The best order of 5 unequal inverse-square repellers on a ring

5 classical particles move on a circle of radius 1: 1 of kind A (charge q = 1), 2 of kind B (charge q = 2), 1 of kind C (charge q = 6) and 1 of kind D (charge q = 9). A pair at chord distance r adds qq′/r². Find the order in the ground state, and enclose its energy E₀.

Bounds, including the cost of other orders, are rounded outwards (lower ones down, upper ones up), and the closest rival's energy down and its slack up. Percentages come from the printed bounds.

Clusters first. Each pair is best off diametrically opposite, which gives AB 2 × 0.5, AC 1 × 1.5, AD 1 × 2.25, BB 1 × 1, BC 2 × 3, BD 2 × 4.5, CD 1 × 13.5. So E₀ ≥ 34.25. The sum of a triple's three such pair energies has the minimum (certified as below) ABB 2.618 (×1), ABC 6.204 (×2), ABD 8.770 (×2), ACD 20.250 (×1), BBC 9.000 (×1), BBD 12.541 (×1), BCD 26.268 (×2). Each pair lies in 3 triples, and dividing the total by 3 gives E₀ ≥ 42.29. The 5 clusters of 4, divided by 3, give 49.96.

In a fixed cyclic order a pair's angle θ stays between 0 and 2π, and with r = 2 sin(θ/2) its energy has a second derivative of at least (1/8)qq′. Under shifts δ with Σqδ = 0, the pairs' Taylor terms ½ × (1/8)qq′(δ − δ′)² add up to (5/4)Σqδ², as Σq = 20. So trial angles with net torques G (per radian) bound their whole order by E ≥ E_trial − Σ (1/5)G²/q. Take ACBBD at 0, 67.4, 142.5, 197.7, 283.4 degrees. For each later particle, a row gives the distance, the pair energy and the torque on that particle, each calculated from the angles.
A₁ | 1.11, 4.872466, 7.306 | 1.894, 0.557615, 0.1893 | 1.976, 0.512122, −0.0797 | 1.24, 5.857452, −7.4168
C₂ | 1.219, 8.076814, 10.5069 | 1.815, 3.643452, 1.6874 | 1.902, 14.925233, −4.8495
B₃ | 0.927, 4.658894, 8.9116 | 1.885, 5.067435, 1.7995
B₄ | 1.36, 9.729506, 10.4885
particle | G | slack
A₁ | 0.0012 | 2.9×10⁻⁷
C₂ | −0.0388 | 5.0×10⁻⁵
B₃ | −0.0149 | 2.2×10⁻⁵
B₄ | 0.0308 | 9.5×10⁻⁵
D₅ | 0.0217 | 1.0×10⁻⁵
The rows' pair energies sum to 11.799655 + 26.645499 + 9.726329 + 9.729506. The minimum for ACBBD is therefore in [57.90081, 57.90099].

trial for ACBBD | lower | upper | gap/E₀
equal spacing | 35 | 60 | 43%
equilibrium rounded to 5° | 56.7 | 58.1 | 2.4%
equilibrium rounded to 1° | 57.829 | 57.907 | 0.13%
equilibrium rounded to 0.1° | 57.90081 | 57.90099 | 0.00031%
Measured from the final upper bound, the cluster bounds leave 41%, 27% and 14%.

The closest rival, ABCBD, taken at 0, 47, 122, 199, 286, has the torques 0.011, −0.222, −0.03, −0.097, 0.338, so it can't go below its energy less its slack, 57.9348 − 0.0085 = 57.9263. Certifying all 6 orders (up to rotation and reflection) at their equilibria, in interval arithmetic, took under 0.01 s.
rank | order | spacings, each to the nearest degree | E, at least
1 | ACBBD | 67, 75, 55, 86, 77 | 57.90095
2 | ABCBD | 47, 75, 77, 87, 74 | 57.9333
3 | ABDBC | 46, 85, 87, 77, 64 | 58.027
4 | ABBCD | 46, 54, 74, 114, 73 | 58.827
5 | ABBDC | 45, 54, 85, 113, 63 | 58.93
6 | ABCDB | 44, 74, 113, 84, 44 | 59.14
The first equilibrium's energy is at most 57.90096. So 57.90095 ≤ E₀ ≤ 57.90096, and the ground state is ACBBD. Any inequivalent order costs at least 0.032 more, about 0.055% of E₀.